Bazley's bounds for two charged anyons with statistics parameter 1/5 in a trap

Two anyons in a plane gain the phase exp(iπα), α = 1/5, on exchange, and their wavefunction vanishes at contact. They have H = ½(p₁² + p₂² + r₁² + r₂²) + V in oscillator units, with V = 1/r at distance r. E is the lowest level with relative angular momentum α and an unexcited centre of mass.

Bounds are rounded outwards (lower ones down, upper ones up). Gaps and other percentages come from the printed numbers.

Write the state as f(r) times the free r^(1/5) exp(−r²/4). On f, H = 11/5 + K + V, and means ⟨…⟩ have the weight r^(7/5) exp(−r²/2). Here Krᵏ = k rᵏ − k(k + 2/5) rᵏ⁻², so Kr² = −24/5 + 2r². ⟨Krᵏ⟩ = 0 and ⟨r⟩ = μ = √2 Γ(17/10)/Γ(6/5) ≈ 1.399535 give ⟨r⁻¹⟩ = (5/7)μ, ⟨r²⟩ = 12/5, ⟨r³⟩ = (17/5)μ, ⟨r⁴⟩ = 264/25 and ⟨r⁵⟩ = (459/25)μ.

K has eigenfunctions f₀ = 1 and f₁ = 1 − (5/12)r², at 0 and 2, and ⟨f₁²⟩ = ⟨1 − (5/6)r² + (25/144)r⁴⟩ = 1 − 2 + 11/6 = 5/6. If P projects on the first n, Schwarz's inequality gives Bazley's V ≥ P(PV⁻¹P)⁻¹P. K plus this smaller operator is an n × n matrix with all other levels untouched, so its levels are lower bounds. V⁻¹ = r needs
⟨f₀|r|f₀⟩ = ⟨r⟩ = μ
⟨f₀|r|f₁⟩ = ⟨r − (5/12)r³⟩ = μ − (17/12)μ = −(5/12)μ
⟨f₁|r|f₁⟩ = ⟨r − (5/6)r³ + (25/144)r⁵⟩ = μ − (17/6)μ + (51/16)μ = (65/48)μ.
Normalized, V⁻¹ ≈ [[1.400, −0.6388], [−0.6388, 2.274]], which is inverted before rounding.
n = 1 gives the level 1/(μ) ≈ 0.715 < 2, so E − 11/5 ≥ 0.714.
For n = 2, inverting and adding K gives [[0.8196, 0.2302], [0.2302, 2.5044]], with lowest eigenvalue 1.662 − √(0.8424² + 0.2302²) ≈ 0.789 < 4, so E − 11/5 ≥ 0.788.

From above, ⟨1/r − (5/12)r⟩ = (5/7)μ − (5/12)μ = (25/84)μ and ⟨1/r − (5/6)r + (25/144)r³⟩ = (5/7)μ − (5/6)μ + (85/144)μ = (475/1008)μ give the Ritz matrix [[0.9997, 0.4563], [0.4563, 2.7914]], with lowest eigenvalue 1.89555 − √(0.89585² + 0.4563²) ≈ 0.890. Here are the bounds on E − 11/5, with gaps relative to V's shift of this level, about 0.864.
n | lower | upper | gap
1 | 0.714 | 1.000 | 33%
2 | 0.788 | 0.891 | 12%
4 | 0.823 | 0.873 | 5.8%
8 | 0.841 | 0.868 | 3.1%
16 | 0.851 | 0.866 | 1.7%
32 | 0.8566 | 0.8648 | 0.95%
The last step divides the gap by 1.7/0.95 ≈ 1.8 ≈ 2^0.8, and 93% of the rest is the lower bound's, measured from the middle of the final enclosure. Even functions miss the cusp f′(0)/f(0) = 5/7. Inner projections and Rayleigh–Ritz on 6 powers of r, odd ones included (20 ms), give 0.864260290 ≤ E − 11/5 ≤ 0.864260302. Altogether 3.064260290 ≤ E ≤ 3.064260302.